Quantum Max Cut on a tree with 9 vertices, with weights

On 9 qubits, hᵢⱼ = (1 − SWAPᵢⱼ)/2 projects on a singlet. Bound the top eigenvalue λ of Σ w hᵢⱼ over the 8 edges:
w = 3 on 1–2, 2–4
w = 2 on 2–3, 2–6, 5–6, 7–8, 7–9
w = 1 on 6–7

Bounds are rounded outwards (lower ones down, upper ones up). Percentages come from the printed bounds, and the share of λ that the matching achieves is rounded down.

Any state's score bounds λ from below. A maximum cut, {1,3,4,6,8,9} | {2,5,7}, takes every edge, and scores 17/2 as a product state. Singlets on the matching 2–4, 5–6, 7–9 leave 1/4 on the other edges, and score 7 + 10/4 = 9.5.

From above, a star of d edges has Σh ≤ (d+1)/2, so the positive parts of 2⟨h⟩ − 1 form a fractional matching. Its dual, yᵢ + yⱼ ≥ w with y = 3 on {2} and 2 on {5,7} (0 elsewhere), gives λ ≤ (17 + 7)/2 = 12.

Squares of Hermitian operators are nonnegative, and expand by h² = h and {hᵢⱼ, hᵢₖ} = (hᵢⱼ + hᵢₖ − hⱼₖ)/2.
  (6 − 3(h₁₂ + h₂₄) − 2h₂₃ − h₂₆)² = 36 − 18(h₁₂ + h₂₄) − 13h₂₃ − 7h₂₆ − 3(h₁₃ + h₃₄) − 4.5h₁₄ − 1.5(h₁₆ + h₄₆) − h₃₆, weight 31
  (7 − 4(h₁₂ + h₂₄) − 2h₂₃ − h₂₆)² = 49 − 26(h₁₂ + h₂₄) − 15h₂₃ − 8(h₂₆ + h₁₄) − 4(h₁₃ + h₃₄) − 2(h₁₆ + h₄₆) − h₃₆, weight 13
  (6 − 2h₂₆ − 5h₅₆ − h₆₇)² = 36 − 14h₂₆ − 27.5h₅₆ − 7.5h₆₇ − 5h₂₅ − h₂₇ − 2.5h₅₇, weight 20
  (8 − h₆₇ − 5(h₇₈ + h₇₉))² = 64 − 10h₆₇ − 40(h₇₈ + h₇₉) − 2.5(h₆₈ + h₆₉) − 12.5h₈₉, weight 15
The weighted sum is ≥ 0, with constant 31×36 + 13×49 + 20×36 + 15×64 = 3433. Dropping non-edges, each coefficient of −h should reach 300w:
  1–2, 2–4: 31×18 + 13×26 = 896, short by 4 each
  2–3: 31×13 + 13×15 = 598, short by 2
  2–6: 31×7 + 13×8 + 20×14 = 601
  5–6: 20×27.5 = 550, short by 50
  6–7: 20×7.5 + 15×10 = 300
  7–8, 7–9: 15×40 = 600
Since h ≤ 1, λ ≤ (3433 + 60)/300 < 11.6434.

Diagonalization certifies 11.36642 ≤ λ ≤ 11.36643. Measured from the lower end, the stars are 5.6% off and these squares 2.4%. At level k of a hierarchy, a semidefinite program finds the best sum of squares of degree-k polynomials in Paulis or swaps:
  Pauli level 1 (23 moments): λ ≤ 17.0001, 50% off
  swap level 1 (190 moments): λ ≤ 11.3812, 0.13% off
  Pauli level 2 (190 moments, 0.1 s): λ ≤ 11.3746, 0.072% off
  swap level 1 plus products of two edges (257 moments, 0.1 s): λ ≤ 11.36675, 0.0029% off

Uncertified ⟨h⟩ at swap level 1 (in brackets, the top eigenstate), for one edge of each symmetry class: 0.70 (0.70) on 1–2, 0.56 (0.56) on 2–3, 0.44 (0.43) on 2–6, 0.93 (0.94) on 5–6, 0.38 (0.37) on 6–7, 0.74 (0.74) on 7–8.

Total spin 9/2 scores 0. For each lower total spin S, the top eigenvalue, and its bound from swap level 1 with ⟨hS²⟩ = S(S+1)⟨h⟩ imposed:
  S = 7/2, irrep [8,1], dimension 9 − 1 = 8: 6.383; bound 6.384
  S = 5/2, irrep [7,2], dimension 36 − 9 = 27: 9.777; bound 9.837
  S = 3/2, irrep [6,3], dimension 84 − 36 = 48: 11.366; bound 11.381
  S = 1/2, irrep [5,4], dimension 126 − 84 = 42: 11.304; bound 11.322
Only S = 3/2 has a bound reaching λ.

By the printed squares alone, the matching achieves 9.5/11.6434 ≥ 81.5% of λ.